An exotic atom with two p̄ and four π⁻ around a charge 8

Two p̄ and four π⁻, with masses rounded to 6.7 and 1, move in the continuum around a fixed point charge, with Coulomb forces alone: H = Σ (pᵢ²/(2mᵢ) − 8/rᵢ) + Σ 1/rᵢⱼ. The p̄ are spin-½ fermions. The π⁻ are bosons. Bound the lowest energy E.

Final and intermediate bounds are rounded outwards (lower ones down, upper ones up). Gaps come from the printed bounds.

1. No repulsion. The 1s orbitals have exponents 53.6 and 8 and energies −214.4 and −32, so E ≥ −2·214.4 − 4·32 = −556.8.

2. Pair projections. By Cauchy–Schwarz, 1/rᵢⱼ is at least 1/⟨rᵢⱼ⟩ times the projector on both being in 1s. For 1s exponents a and b, ⟨r⟩ = 3/(2a) + 3/(2b) − (3a² + 7ab + 3b²)/(2(a + b)³). With lengths in units of 1/8:
p̄p̄: ⟨r⟩ = 35/(16·6.7) ≤ 0.3265, and 8/0.3265 ≥ 24.50
p̄π⁻: ⟨r⟩ = 3/13.4 + 3/2 − (3·6.7² + 7·6.7 + 3·1²)/(2·7.7³) ≤ 1.522, and 8/1.522 ≥ 5.25
π⁻π⁻: ⟨r⟩ = 35/16 ≤ 2.188, and 8/2.188 ≥ 3.65
Leaving 1s costs at least 160.8 for p̄ and 24 for π⁻. The projectors commute, so it's enough to list the extra energy by how many of each species stay in 1s:
(2, 4): 24.50 + 8·5.25 + 6·3.65 = 88.4
(2, 3): 24 + 24.50 + 6·5.25 + 3·3.65 = 90.95
(2, 2): 2·24 + 24.50 + 4·5.25 + 3.65 = 97.15
(2, 1): 3·24 + 24.50 + 2·5.25 = 107
(1, 4): 160.8 + 4·5.25 + 6·3.65 = 203.7
In all other cases the excitations alone cost more than the first row. The least is at (2, 4), so E ≥ −556.8 + 88.4 = −468.4.

3. A trial state. The orbital e^(−ar) has ⟨p²⟩ = a² and ⟨1/r⟩ = a, and repels e^(−br) by ab(a² + 3ab + b²)/(a + b)³. Use e^(−51r) for p̄ and e^(−5r) for π⁻, with opposite spins for the two p̄.
p̄: 51²/13.4 − 8·51 ≤ −213.8
π⁻: 5²/2 − 8·5 = −27.5
p̄p̄: ⟨1/r⟩ = 5·51/8 ≤ 31.88
p̄π⁻: ⟨1/r⟩ = 51·5·(51² + 3·51·5 + 5²)/56³ ≤ 4.93
π⁻π⁻: ⟨1/r⟩ = 5·5/8 ≤ 3.13
E ≤ −2·213.8 − 4·27.5 + 31.88 + 8·4.93 + 6·3.13 = −447.5.

Result: −468.4 ≤ E ≤ −447.5. The gap is 19.1% of the trial energy's rise above step 1, 109.3. The trial orbitals correspond to charges of about 7.61 for p̄ and 5.00 for π⁻.

Second case. Two p̄ and four π⁻, with masses rounded to 6.7 and 1, move in the continuum around a fixed point charge, with Coulomb forces alone: H = Σ (pᵢ²/(2mᵢ) − 30/rᵢ) + Σ 1/rᵢⱼ.

1. No repulsion. The 1s orbitals have exponents 201 and 30 and energies −3015 and −450, so E ≥ −2·3015 − 4·450 = −7830.

2. Pair projections. With lengths in units of 1/30:
p̄p̄: ⟨r⟩ = 35/(16·6.7) ≤ 0.3265, and 30/0.3265 ≥ 91.88
p̄π⁻: ⟨r⟩ = 3/13.4 + 3/2 − (3·6.7² + 7·6.7 + 3·1²)/(2·7.7³) ≤ 1.522, and 30/1.522 ≥ 19.71
π⁻π⁻: ⟨r⟩ = 35/16 ≤ 2.188, and 30/2.188 ≥ 13.71
Leaving 1s costs at least 2261.2 for p̄ and 337.5 for π⁻.
(2, 4): 91.88 + 8·19.71 + 6·13.71 = 331.82
(2, 3): 337.5 + 91.88 + 6·19.71 + 3·13.71 = 588.77
(1, 4): 2261.2 + 4·19.71 + 6·13.71 = 2422.3
In all other cases the excitations alone cost more than the first row. The least is at (2, 4), so E ≥ −7830 + 331.82 ≥ −7498.2.

3. A trial state. Use e^(−200r) for p̄ and e^(−27r) for π⁻, with opposite spins for the two p̄.
p̄: 200²/13.4 − 30·200 ≤ −3014.9
π⁻: 27²/2 − 30·27 = −445.5
p̄p̄: ⟨1/r⟩ = 5·200/8 = 125
p̄π⁻: ⟨1/r⟩ = 200·27·(200² + 3·200·27 + 27²)/227³ ≤ 26.29
π⁻π⁻: ⟨1/r⟩ = 5·27/8 ≤ 16.88
E ≤ −2·3014.9 − 4·445.5 + 125 + 8·26.29 + 6·16.88 = −7375.2.

Result: −7498.2 ≤ E ≤ −7375.2. The gap is 27.0% of the trial energy's rise above step 1, 454.8. The trial orbitals correspond to charges of about 29.9 for p̄ and 27.0 for π⁻. Each particle outside 1s adds at least 256 in step 2, where (2, 3) is the cheapest of all cases, so their mean number in the ground state is at most 123/256 ≤ 0.49.